Ground state of 27 particles with the inverse-cube repulsion 1/r³ in a hard-walled ball

27 identical classical particles are confined to the ball ρ ≤ 1 in 3 dimensions. Each of the 351 pairs adds v = 1/r³, with r the straight-line distance. Enclose the lowest energy E₀ over all configurations.

Bounds are rounded outwards (lower ones down, upper ones up). Gaps come from the printed bounds, and shares of the gap are rounded so that they add up.

The tangent in r² at r = 1.44 gives v ≥ 0.83724 − 0.24226r² (rounded outwards). All points lie in a ball of squared radius 1, so Σ_pairs r² ≤ 729, and E₀ ≥ 117.

The best of 600 numerical descents (point group C2), with its particles grouped by ρ, and with distances and energies from the unrounded positions:
particles | ρ | nearest r | Σv within
1 | 0.001 | 0.999 | 0
26 | 1 | 0.67 to 0.72 | 265.14
Pairs between rows add 26.00. The total, verified and rounded up, gives E₀ ≤ 291.2.

Let K(x, x′) = Σ_m K_m(ρ, ρ′) P_m(cos γ), with Legendre polynomials of the angle γ at the centre. If each K_m is a positive semidefinite form in a few functions of ρ, then Σ_ij K, with i = j included, is a sum of squares. Subtracting it and sharing the one-body terms among the pairs gives E₀ ≥ 351 min [v − 2K(x, x′) + W(x) + W(x′)] with W = −K(x, x)/26. With functions adapted to the trial configuration above, a semidefinite program picks K at sampled positions, and the minimum is then bounded rigorously on small cells that cover all positions. Its dual, the relaxed optimum, is a pair distribution that no configuration need have. The table gives its (uncertified) particle count and mean ρ in zones cut midway between the rows above, omitting zones with under 0.01 and merging neighbours whose means nearly coincide. Gaps are relative to 27a|v′(a)| = 256, with a = 0.681 the median nearest distance.
functions for m = 0, 1, … | relaxed optimum | lower bound | gap | seconds
3 1 1 1 | 27 at 1 | 212.8 | 31% | 7.1
4 2 2 1 1 1 | 0.01 at 0.2, 26.99 at 1 | 269.1 | 8.6% | 6.2
5 3 2 2 2 1 1 1 | 1 at ≈0, 26 at 1 | 287.4 | 1.5% | 6.1
5 4 3 3 2 2 2 1 1 1 1 | 1 at ≈0, 26 at 1 | 287.9 | 1.3% | 6.3
6 5 4 4 3 3 3 2 2 1 2 1 1 | 1 at ≈0, 26 at 1 | 288.1 | 1.2% | 5.5

A harmonic costs nothing on a thin shell where its own sum vanishes. On the trial's largest row, the unrounded angles give Σ_ij P_m(cos γ) = 0.0002, 0.003, 0.1, 0.12, 0.32, 0.49, 1.28, 20.73, 126.85, 45.57, 10.21, 2.71 for m = 1 to 12. Of the best kernel's gap of 3.1 (with shares from unrounded values), 44% is the trial's Σ_ij K, led by m = 8 (18%), m = 5 (7%), m = 6 (5%) and m = 7 (5%). Passing from sampled positions to whole cells loses 4%, and the rest is pairs above the minimum.

The number n of particles with ρ < 0.5 is 1 in the trial and 1 in the best kernel's relaxed optimum. Once n is fixed, pairs with two, one or no particles there can have separate minima. For n = 1 a new kernel gives 26 × 0.8027 + 325 × 0.8218 ≥ 287.9. One more kernel is made for n = 0 and one for n = 2 to 27 together (16 s in all), and each n takes the best bound from any kernel, the earlier ones included:
n | E, at least
0 | 289.6
1 | 288.1
2 | 295.1
3 | 303.4
4 to 27 | 311.8
Bounds above 291.2 rule out all but n = 0 and 1 for a ground state. In all, 288.1 ≤ E₀ ≤ 291.2, a gap of 1.2% against the tangent's 68%.